The ground-state spin of Mn₈ as a triple cubane

Sites 1, 2, 7, 8 are Mn³⁺ (s = 2); sites 3, 4, 5, 6 are Mn²⁺ (s = 5/2). H = Σ J Sᵢ·Sⱼ over 16 bonds (model values, cm⁻¹):
J = 6 on 1–2, 3–4, 5–6, 7–8
J = 2 on 1–3, 1–4, 2–3, 2–4, 3–5, 3–6, 4–5, 4–6, 5–7, 5–8, 6–7, 6–8
Without diagonalizing, which total spin from 0 to 18 has the least energy E(S)? M is the total Sᶻ.

Bounds are rounded outwards (lower ones down, upper ones up) unless marked “about”. Differences come from the printed bounds.

Lieb–Mattis fails on the loop 1–2–3–1, with its 3 antiferromagnetic bonds. A best collinear state turns 2, 3, 5, 7 down and frustrates 1–4, 2–3, 3–5, 4–6, 5–7, 6–8, for an energy −253 + 2×65 = −123 and |M| = 0.

S(A) sums the spins on the sites A, and a ⊗ b → c gives the sizes of two spins and of their sum. In a coupled state Sᵢ acts as gᵢS(A) (projection theorem), with g = 1 at first. Joining A to B adds the energy K times the product S(A)·S(B), where K = Σ J gᵢgⱼ over the bonds between them:
  S₇ with S₈, 2 ⊗ 2 → 0: product (0 − 6 − 6)/2 = −6, K = 6, energy −36.
  S₅ with S₆, 5/2 ⊗ 5/2 → 0: product (0 − 8.75 − 8.75)/2 = −8.75, K = 6, energy −52.5.
  S₁ with S₂, 2 ⊗ 2 → 0: product (0 − 6 − 6)/2 = −6, K = 6, energy −36.
  S₃ with S₄, 5/2 ⊗ 5/2 → 0: product (0 − 8.75 − 8.75)/2 = −8.75, K = 6, energy −52.5.
So min E ≤ −2×36 − 2×52.5 = −177, with S = 0. DMRG finds nothing lower, which leaves E(0) ≤ −177. Any sector with a lower bound above that is out.

Split H − 6M into solvable pieces, whose minima add up to a lower bound. M′ is a piece's own M:
  4 S₁·S₂ − 4M′ is least at 2 ⊗ 2 → 0: 4×(−6) − 4×0 = −24; likewise S₇·S₈
  2 S₃·S₄ − 2M′ is least at 5/2 ⊗ 5/2 → 0: 2×(−8.75) − 2×0 = −17.5; likewise S₅·S₆
  S(1,2,3,4)² − 2M′ is least at spin 0: 0 − 2×0 = 0; likewise S(5,6,7,8)²
  S(3,4,5,6)² − 2M′ is least at spin 0: 0 − 2×0 = 0
Bonds in several pieces get their full J: 4 + 2 = 6 on 1–2; 3×2 = 6 on 3–4 (and bonds equivalent by symmetry). The pieces' fields total 4 + 2 = 6 on 1, 2, 7, 8; 3×2 = 6 on 3, 4, 5, 6. Subtract the squares' s(s+1) terms, 94. The sum is −2×24 − 2×17.5 − 94 = −177, so at M = S, E(S) ≥ −177 + 6S. That reaches −177 at S = 0, and excludes S ≥ 1.

A moment bound minimizes ⟨H⟩ requiring only ⟨O†O⟩ ≥ 0 for spin polynomials O of a given degree (at degree 3, scalars and vectors on connected sites), and that S² acts as S(S+1) in the moments used. Optimality adds two facts about a sector's lowest state: ⟨[H, Sᵢ·Sⱼ×Sₖ]⟩ = 0, and ⟨[O, [H, O]]⟩ ≥ 0 for O = Σ c Sᵢ·Sⱼ. Certified bounds on E(S) (costs are for S = 0):
S | multiplets | degree 1 (6 moments, <0.1 s) ≥ | degree 2 (53, <0.1 s) ≥ | + optimality (53, 0.1 s) ≥ | + degree 3 (216, 0.9 s) ≥ | trial ≤
0 | 1650 | −177.01 | −177.01 | −177.01 | −177.01 | −177.00
1 | 4735 | −174.81 | −172.90 | −172.90 | −172.73 | −170.99
The spins not listed are already excluded.

The pieces' line gives E(0) ≥ −177 and E(1) ≥ −171. E(0) is exactly −177 cm⁻¹. So the ground state has S = 0, as the collinear state suggests. The lowest level of another spin lies between −171 + 177 = 6 and −170.99 + 177 = 6.01 cm⁻¹ higher. In H − hM, no higher spin crosses before h = 6 cm⁻¹, about 6.4 T at g = 2 (0.9337 cm⁻¹ per tesla).

Uncertified, symmetrized ⟨Sᵢ·Sⱼ⟩ at S = 0 in the last relaxation (trial state in brackets), for one bond of each symmetry class: −6.00 (−6.00) on 1–2, 0.00 (0.00) on 1–3, −8.75 (−8.75) on 3–4, 0.00 (0.00) on 3–5.